Low levels of the Deutsch potential in four dimensions, bounded by tangent power laws

In the continuum in four dimensions, H = −½∇² + V(r) in atomic units, with V(r) = −(1 − e^(−5r))/r. A level (n,ℓ) has n radial nodes and angular momentum ℓ. Bound (0,0), (0,1), (1,1), (2,0), (2,1) and (3,0), with errors relative to each level's binding energy.

Bounds are rounded outwards (lower ones down, upper ones up). Errors and gaps come from the printed numbers.

Here V′ = 1/r² − (1 + 5r)e^(−5r)/r² is positive, and V″ = (2 + 10r + 25r²)e^(−5r)/r³ − 2/r³. If V is a convex function of h(r), each tangent c + a h lies below V and bounds every level from below, by min–max. Concavity gives upper bounds. Any contact radius t is valid. The tables round the best t, and give the tangent's a and c, the level in the potential a h, and the bound that results. Errors are measured from the middle of the node count's intervals, in the last table.

For h = −1/r, rV″ + 2V′ = 25e^(−5r) is positive, so V is convex in h. Then a = 1 + (−1 − 5t)e^(−5t) and c = −5e^(−5t). The Coulomb levels give E ≥ c − 0.5a²/N², with N = n + ℓ + 1.5. This is best where t³V′ = t − t(1 + 5t)e^(−5t) equals N².
level | N | t | a | c | level of a h | lower | error
(0,0) | 1.5 | 2.3 | 0.999873 | −0.00005 | −0.22217 | −0.2223 | 1.8%
(0,1) | 2.5 | 6.3 | 1.000000 | −1×10⁻¹³ | −0.08000000 | −0.0800001 | 0.010%
(1,1) | 3.5 | 12.3 | 1.000000 | −1×10⁻²⁶ | −0.04081633 | −0.0408164 | 0.0092%
(2,0) | 3.5 | 12.3 | 1.0000 | −1×10⁻²⁶ | −0.040816 | −0.04082 | 0.79%
(2,1) | 4.5 | 20 | 1.000000 | −2×10⁻⁴³ | −0.02469136 | −0.0246914 | 0.0079%
(3,0) | 4.5 | 20 | 1.0000 | −2×10⁻⁴³ | −0.024691 | −0.02470 | 0.65%

For h = r², rV″ − V′ = (3/r² + 15/r + 25)e^(−5r) − 3/r² is negative, so V is concave in h. Then a = 0.5/t³ − 0.5(1 + 5t)e^(−5t)/t³ and c = (1.5/t + 2.5)e^(−5t) − 1.5/t. The oscillator gives E ≤ c + M√(0.5a), with M = 4n + 2ℓ + 4. This is best where t³V′ = t − t(1 + 5t)e^(−5t) equals 0.25M².
level | M | t | a | c | level of a h | upper | error
(0,0) | 4 | 4 | 0.007812 | −0.3750 | 0.2500 | −0.124 | 43%
(0,1) | 6 | 9 | 0.00068587 | −0.16667 | 0.11111 | −0.0555 | 31%
(1,1) | 10 | 25 | 0.00003200 | −0.06000 | 0.04000 | −0.0199 | 51%
(2,0) | 12 | 36 | 0.00001072 | −0.04167 | 0.02778 | −0.0138 | 66%
(2,1) | 14 | 49 | 4.250×10⁻⁶ | −0.03061 | 0.02041 | −0.0102 | 59%
(3,0) | 16 | 64 | 1.90735×10⁻⁶ | −0.02344 | 0.01563 | −0.0078 | 68%

For h = r, V″ = (2 + 10r + 25r²)e^(−5r)/r³ − 2/r³ is negative, so V is concave in h. Then a = 1/t² − (1 + 5t)e^(−5t)/t² and c = (2/t + 5)e^(−5t) − 2/t. By scaling, E ≤ c + 0.5ε(2a)^(2/3), where ε is a node-count bound for −∇² + r.
level | ε | t | a | c | level of a h | upper | error
(0,0) | 2.8721 | 3.5 | 0.08163 | −0.5714 | 0.4290 | −0.142 | 35%
(0,1) | 3.8176 | 8.2 | 0.014872 | −0.24390 | 0.18324 | −0.0606 | 24%
(1,1) | 5.263 | 22 | 0.002066 | −0.09091 | 0.06776 | −0.0231 | 43%
(2,0) | 5.8672 | 30 | 0.0011111 | −0.06667 | 0.04996 | −0.0167 | 59%
(2,1) | 6.5416 | 41 | 0.0005949 | −0.04878 | 0.03673 | −0.0120 | 51%
(3,0) | 7.0978 | 53 | 0.0003560 | −0.03774 | 0.02830 | −0.0094 | 62%

A validated node count gives the true levels. They are shown with the gap between the best bounds above and the uncertified mean radius:
level | E between | envelope gap | ⟨r⟩
(0,0) | −0.21847 and −0.21846 | 37% | 3.06
(0,1) | −0.07999211 and −0.07999209 | 24% | 7.50
(1,1) | −0.04081263 and −0.04081262 | 43% | 16.5
(2,0) | −0.040499 and −0.040498 | 60% | 18.1
(2,1) | −0.02468946 and −0.02468945 | 51% | 28.5
(3,0) | −0.024541 and −0.024540 | 62% | 30.2

Of the five steps between these levels in order of energy, the envelopes prove (0,0) < (0,1) and (0,1) < (1,1).

Where the rounded working above lands on a short decimal, the bound is taken one unit further out, to allow for the digits not shown.